Ground-state bootstrap of a double well coupled to two harmonic modes

On the whole of ℝ³, with ħ = 1, H = 0.125p_x² + 0.5p_y² + 0.5p_z² + V and
  V = 0.5(x² − 1)² − 0.5x + 3(y − x)² + (z − x/2)².
Bound the ground energy E₀ on both sides.

Bounds, including derived ones, are rounded outwards (lower ones down, upper ones up). Widths, growth factors and percentages come from the printed numbers, and keep two significant digits.

Expanded, V = 0.5x⁴ + 2.25x² − 6xy − xz + 3y² + z² − 0.5x + 0.5. The partial derivatives of V are
  V_x = 2x³ + 4.5x − 6y − z − 0.5
  V_y = −6x + 6y
  V_z = −x + 2z
Stationarity, ⟨[H, O]⟩ = 0, gives
  O = xp_x: ⟨p_x²⟩ = 8⟨x⁴⟩ + 18⟨x²⟩ − 24⟨xy⟩ − 4⟨xz⟩ − 2⟨x⟩
  O = yp_y: ⟨p_y²⟩ = −6⟨xy⟩ + 6⟨y²⟩
  O = zp_z: ⟨p_z²⟩ = −⟨xz⟩ + 2⟨z²⟩
  O = p_x: 2⟨x³⟩ + 4.5⟨x⟩ − 6⟨y⟩ − ⟨z⟩ − 0.5 = 0
  O = p_y: −6⟨x⟩ + 6⟨y⟩ = 0
So E₀ = ⟨ε⟩, with ε = 1.5x⁴ + 4.5x² − 12xy − 2xz + 6y² + 2z² − 0.75x + 0.5.

Every state has ⟨O†O⟩ ≥ 0, and the ground state also has ⟨O†[H, O]⟩ ≥ 0, as O cannot lower its energy.

Give weight 1 to x and weight 2 to y, z and each momentum. Both conditions, for all O up to a total weight, and stationarity, for products of two such O, form a semidefinite program in the moments. Its least and greatest ⟨H⟩ bound E₀, and its duals are checked exactly. The width between the bounds is relative to the zero-point energy, E₀ − min V ≈ 2.58.

constraints | free moments | lower | upper | width | seconds
⟨V⟩ with position moments only | 13 | −0.5281 | none | — | 0.01
weight 2, without ⟨O†[H, O]⟩ ≥ 0 | 9 | 2.0513 | none | — | 0.02
weight 2 (8 operators) | 10 | 2.0513 | 2.65 | 0.23 | 0.03
weight 3 (14 operators) | 28 | 2.05258 | 2.19 | 0.053 | 0.08
weight 4 (35 operators) | 60 | 2.05291176 | 2.0529154 | 1.4×10⁻⁶ | 0.9
weight 5 (56 operators) | 136 | 2.05291202 | 2.05291204 | 7.8×10⁻⁹ | 6

Trial states give E₀ ≤ 2.25 (Hartree product) and E₀ ≤ 2.05291204 (24 oscillator states a variable). The bootstrap's upper bound passes the first at weight 3.

With constraints left out at weight 4, each bound's distance from the opposite end of the best interval, [2.05291202, 2.05291204], grows by the factor in brackets:

restriction | lower | upper
momenta appear in no product | 2.05253 (×1400) | 2.65 (×1.8×10⁵)
no product of two momenta | 2.052867 (×160) | 2.0607 (×2300)
⟨O†O⟩ only to weight 3 | 2.0529051 (×25) | 2.0593 (×1900)
no O of weight 4 acts on x | 2.05265 (×940) | 2.130 (×23000)
no O of weight 4 acts on z | 2.0529062 (×21) | 2.05321 (×88)

The same constraints bound other means. The further columns are uncertified.

mean of | certified at weight 4 | a loose optimum at weight 2, without ⟨O†[H, O]⟩ ≥ 0 | Hartree product state
x | [0.94457, 0.94460] | 0.95 | 1.01
y | [0.94457, 0.94460] | 0.95 | 1.01
z | [0.47228, 0.47230] | 0.47 | 0.51
x² | [1.02362, 1.02364] | 1.02 | 1.10
y² | [1.18119, 1.18121] | 1.18 | 1.23
z² | [0.59348, 0.59349] | 0.59 | 0.61
xy | [0.98916, 0.98919] | 0.99 | 1.02
yz | [0.48349, 0.48351] | 0.48 | 0.51
xz | [0.48718, 0.48720] | 0.49 | 0.51

The covariance of x and y is in [0.09689, 0.09698], so they are correlated. A Gaussian with variances 0.075, 0.2 and 0.35, centred at (1, 1, 0.51), gives E₀ ≤ 2.252, above the best upper bound by 7.7% of the zero-point energy. The harmonic approximation min V + ½Σω, with min V ≈ −0.5281 and ω ≈ 0.973, 1.470, 2.803, gives 2.0949, which is provably too high.